Bounds on the strength of the ⁶A₁ → ⁶B₁ line of sextet CrF

CrF has a bond of 1.79 Å, with z pointing from Cr to F. Ĥ is the Coulomb Hamiltonian of 13 electrons (20 more are frozen) in 10 orbitals: 7σ² 8σ² 3π⁴ 9σ¹ 4π² 1δ² of Hartree–Fock (ROHF) in def2-TZVP, and the virtual combination closest to the MINAO space. Its rounded integrals define a finite-basis problem, not the continuum one. Energies are in mEh, with totals counted from E(ROHF) = −1142.859 Eh. The spin-averaged Fock levels are 7σ −1454 (95% on F), 8σ −579 (94% on F), 3π −555 (98% on F), 9σ −111 (98% on Cr), 4π −104 (98% on Cr), 1δ −94 (100% on Cr) and 10σ 273 (93% on Cr). Percentages are uncertified weights of orbitals on atoms and, below, of vectors in excitations i → a of the ROHF determinant (only the largest are listed). The active orbitals are then relaxed to minimize the mean energy of the two states below (CASSCF), and keep their names.

ψ₀ is the lowest of 522 ⁶A₁ states and ψ₁ the lowest of 492 ⁶B₁ states (in C₂v), ω above it. In the full point group, either may be one component of a degenerate level. Bound T = |⟨ψ₁|Σx|ψ₀⟩|, with the sum over electrons, in bohr, and this component's oscillator strength f = ⅔ωT² (ω in Eh), given sharp floors under the next level of each symmetry. The trial pairs φ₀, φ₁ start from the determinant with ROHF's occupations and its best combination of single excitations (rank 0/1), and are improved by the Ritz method in their Krylov spaces. Bounds are rounded outwards. Widths are taken from the printed bounds; other table entries, intermediate steps and diagnostics use unrounded values.

As an exception, the bounds on f come from the printed ones on T and ω. The sines s₀ and s₁ and the margin e are rounded up, and the percentage after “at least” down.

ψ₁ is 99.6% 4π → 10σ. The second levels, rounded down and proved by untimed Cholesky factorizations, are β = 51 for ⁶A₁ (99.9% 1δ → 10σ) and 376 for ⁶B₁ (93% 3π → 9σ). Filling the highest eigenvalues of x in these orbitals, 0.65, 0.27, 0.06, 0, 0, 0, 0, −0.06 and −0.27, with 13 electrons gives ‖Σx‖ ≤ 1.7.

A trial state with mean energy E and spread σ is within an angle tan θ ≤ σ/(β − E) of its target; call the resulting sines s₀ and s₁. Let t = |⟨φ₁|Σx|φ₀⟩|, and let Δ_j = √(‖Σx φ_j‖² − t²) be the size of whatever else the operator makes of φ_j. Splitting each ψ along and across its φ, Cauchy–Schwarz puts T within e = s₁Δ₀ + s₀Δ₁ + s₀s₁‖Σx‖ of t cos θ₀ cos θ₁.

At Krylov 6, tan θ₀ ≤ 7.284/(51 + 1.27) and tan θ₁ ≤ 2.968/(376 − 28.73), so s₀ = 0.139 and s₁ = 0.00855. There t = 0.1016, Δ₀ = 0.205 (58% 3π → 9σ and 14% 7σ → 4π) and Δ₁ = 0.366 (60% 9σ → 10σ and 17% 3π 4π → 9σ 10σ). So e = 0.00855×0.205 + 0.139×0.366 + 0.139×0.00855×1.7 ≈ 0.055, and T lies between 0.9904×0.1016 − e and 0.1016 + e, in [0.04, 0.16]. Temple's corrections σ²/(β − E) are 1.02 and 0.0254, which put ω in [29.9, 31.1] about E₁ − E₀ = 30.00.
trial pair | dimensions | ms | t | Δ₀ | Δ₁ | s₀ | s₁ | T | ω | f
rank 0/1 | 1/12 | 0.2 | 0.1048 | 0.204 | 0.363 | 0.738 | 0.131 | [0, 0.57] | [23, 89] | [0, 0.020]
Krylov 2 | 2/2 | 1 | 0.1040 | 0.204 | 0.364 | 0.447 | 0.0503 | [0, 0.32] | [28, 43] | [0, 0.0030]
Krylov 4 | 4/4 | 2 | 0.1026 | 0.205 | 0.365 | 0.368 | 0.0369 | [0, 0.27] | [29.4, 38.1] | [0, 0.0019]
Krylov 6 | 6/6 | 3 | 0.1016 | 0.205 | 0.366 | 0.139 | 0.00855 | [0.04, 0.16] | [29.9, 31.1] | [0.00003, 0.00054]
Krylov 8 | 8/8 | 3 | 0.1007 | 0.205 | 0.367 | 0.105 | 0.00446 | [0.060, 0.141] | [30.01, 30.60] | [0.00007, 0.00041]
Krylov 12 | 12/12 | 5 | 0.09750 | 0.206 | 0.368 | 0.0852 | 0.00120 | [0.065, 0.130] | [30.05, 30.44] | [0.00008, 0.00035]
Krylov 16 | 16/16 | 6 | 0.09612 | 0.206 | 0.369 | 0.0278 | 0.000200 | [0.085, 0.107] | [30.060, 30.101] | [0.000144, 0.000230]
Krylov 24 | 24/24 | 9 | 0.09587 | 0.206 | 0.369 | 0.00362 | 6.44×10⁻⁶ | [0.0945, 0.0972] | [30.061, 30.063] | [0.000178, 0.000190]

At Krylov 24, 99.9% of e comes from the lower state's angle alone; the upper state is 347 below its β, and the lower one 52. T's interval, of first order in the errors, is 2.8% of its middle wide, while ω's, of second order, is 0.0067%. This space has no diffuse or outer correlating orbitals, so the real line can lie far from the model's. The starting pair gives f = 0.000213, at least 12% too high.

Varying Cr–F, with new orbitals, Krylov 24 gives:
Cr–F | upper state | s₀ | s₁ | T | ω
1.60 Å | 99% 4π → 10σ | 0.000832 | 5.55×10⁻⁶ | [0.11446, 0.11523] | [42.720, 42.721]
1.79 Å | 99.6% 4π → 10σ | 0.00362 | 6.44×10⁻⁶ | [0.0945, 0.0972] | [30.061, 30.063]
2.00 Å | 99.8% 4π → 10σ | 0.00845 | 6.15×10⁻⁶ | [0.0737, 0.0791] | [20.884, 20.888]
2.10 Å | 99.8% 4π → 10σ | 0.0120 | 5.91×10⁻⁶ | [0.0647, 0.0718] | [17.748, 17.753]

So T falls at each step from 1.60 Å to 2.10 Å. The energy ω falls at each step from 1.60 Å to 2.10 Å.